Contact forces on a line: energy bounds for ABCD with masses 1 : 2 : 6 : 1

Particles on a continuous line, at zero total momentum, have H = Σpᵢ²/2mᵢ − Σgᵢⱼ δ(xᵢ − xⱼ), with ħ = 1, masses m_A = 1, m_B = 2, m_C = 6 and m_D = 1, and couplings g_AB = 3, g_AC = 1, g_AD = 1, g_BC = 1, g_BD = 2 and g_CD = −1. Bound the bottom E of the spectrum of ABCD, and test its stability.

Bounds given as decimals are rounded outwards (lower ones down, upper ones up), and decimal values of ε down. Percentages come from the printed numbers.

Pairs. If the kinetic energy is shared out as Σaᵢⱼpᵢⱼ², with pᵢⱼ conjugate to xᵢ − xⱼ, each attractive pair contributes at least −g²/4a. With μ the reduced mass, the naive a = 1/(6μ) drops the pairs' overall motion, and Hall and Post's a = (mᵢ + mⱼ)/(2μΣm) does not. Their optimized version also mixes spectators' momenta into each pᵢⱼ (particles are numbered alphabetically). Percentages are gaps to the best upper bound, relative to its size.
The attractive pairs AB, AC, AD, BC and BD get a = (1/4, 7/36, 1/3, 1/9, 1/4) and E ≥ −9 − 9/7 − 3/4 − 9/4 − 4 = −121/7 (152%), or a = (9/40, 49/120, 1/5, 4/15, 9/40) and E ≥ −10 − 30/49 − 5/4 − 15/16 − 40/9 ≥ −17.245 (151%). With p₁₂ = (p₁ − p₂)/2 − (15/98)p₃ − (9/49)p₄, p₁₃ = (p₁ − p₃)/2 − (5/118)p₂ − (4/59)p₄, p₁₄ = (p₁ − p₄)/2 + (35/204)(p₂ + p₃), p₂₃ = (p₂ − p₃)/2 + (5/44)(p₁ + p₄) and p₂₄ = (p₂ − p₄)/2 + (53/168)p₁ + (25/84)p₃, the shares can be a = (0.6068, 0.2200, 0.2943, 0.1925, 0.5271), rounded down, and E ≥ −8.890 (29%).

Orderings. Cut space into the orderings of the particles, and split each contact's g into shares y and y′ for the two orderings that meet there. In one ordering, give the particles numbers u that step up by y from left to right. Completing the squares |∂ᵢΨ + 2mᵢuᵢΨ|², with Σmu shifted to 0, absorbs those shares and leaves the energy ε = −2[Σmu² − (Σmu)²/Σm], so E ≥ min ε. One choice is y = g/2. Another is Barta's, 2mᵢuᵢ = −∂ᵢ ln ψ for ψ = exp(−Σκᵢⱼ|xᵢ − xⱼ|) with κ = μg, and then ε is ψ's local energy. Mirror images are counted together.
Here κ = 2 (AB), 6/7 (AC), 1/2 (AD), 3/2 (BC), 4/3 (BD) and −6/7 (CD).
ordering | ε for y = g/2 | 2mu from ψ | its ε
ABCD | −141/20 | −47/14, −5/6, 45/14, 41/42 | −7.147
ABDC | −33/4 | −47/14, −5/6, 113/42, 3/2 | −9.616
ACBD | −26/5 | −47/14, 3/14, 13/6, 41/42 | −7.290
ACDB | −2 | −47/14, 3/14, −71/42, 29/6 | −1265/98
ADBC | −189/20 | −47/14, 1/42, 11/6, 3/2 | −653/98
ADCB | −21/20 | −47/14, 1/42, −3/2, 29/6 | −1143/98
BACD | −12 | −29/6, 9/14, 45/14, 41/42 | −7.385
BADC | −33/4 | −29/6, 9/14, 113/42, 3/2 | −9.854
BCAD | −69/20 | −29/6, 3/2, 33/14, 41/42 | −9.283
BDAC | −249/20 | −29/6, 71/42, 23/14, 3/2 | −863/98
CABD | −93/4 | −3/2, −23/14, 13/6, 41/42 | −3.188
CBAD | −309/20 | −3/2, −11/6, 33/14, 41/42 | −4.283
Halving is limited by CABD, where u = (0, 1/2, 2, 3) and E ≥ −2[69/4 − (15/2)²/10] = −93/4 (238%). Barta's choice is limited by ACDB, and gives E ≥ −1265/98 (88%).

Best shares. Maximizing min ε, with y + y′ ≥ g at each contact, is a convex problem, whose solution is rounded here. The last column compares its multipliers with the orderings' probabilities in the best one-term trial state, each rounded so that they add up to 1.
ordering | y | ε | probability
ABCD | 1.52, 0.46, 0.08 | −7.110 | 0.106 / 0.103
ABDC | 1.49, 1.15, −1.08 | −7.143 | 0.099 / 0.069
ACBD | 1.45, 0.54, 0.43 | −7.182 | 0.117 / 0.114
ACDB | 1.33, −0.78, 1.57 | −7.195 | 0.063 / 0.040
ADBC | 1.15, 0.85, −0.11 | −7.127 | 0.070 / 0.076
ADCB | 1.32, −0.22, 1.11 | −7.087 | 0.052 / 0.040
BACD | 1.48, 0.01, 0.07 | −7.186 | 0.075 / 0.072
BADC | 1.51, 0.62, −1.07 | −7.118 | 0.074 / 0.048
BCAD | 1.04, 0.99, −0.32 | −7.150 | 0.091 / 0.080
BDAC | 1.39, 0.38, −0.33 | −7.166 | 0.052 / 0.053
CABD | −0.45, 1.4, 0.61 | −7.071 | 0.097 / 0.153
CBAD | −0.04, 1.6, −0.15 | −7.180 | 0.104 / 0.152
So E ≥ −7.195, and with six decimals in y, E ≥ −7.143 (3.9%, 0.1 s).

Upper bounds. The state exp(−Σ c × gap between neighbours) is continuous if each rate c depends only on the two groups that the gap separates, and an ordering then has weight Π1/c, as does its mirror image.
Barta's ψ has c = 47/14 (A|BCD), 29/6 (B|ACD), 3/2 (C|ABD), 41/42 (D|ABC), 88/21 (AB|CD), 22/7 (AC|BD) and 10/3 (AD|BC), and the weighted mean of its unrounded ε gives E ≤ −6.242. Rates (3.2, 4.6, 2.4, 1.6, 4.2, 3.8, 3.8) give −6.742, and a sum of six such terms gives −6.872 (4.4 s).

Result. The same method bounds the fragments, whose energies are the break-up thresholds. For the whole cluster, −7.143 ≤ E ≤ −6.872. The thresholds obey E(ABD) ≥ −5.468, E(ABC) ≥ −5.281, E(CD) + E(AB) ≥ −3.000 and E(BCD) ≥ −1.853, and the rest are no lower than the last, so ABCD is stable by at least 1.4.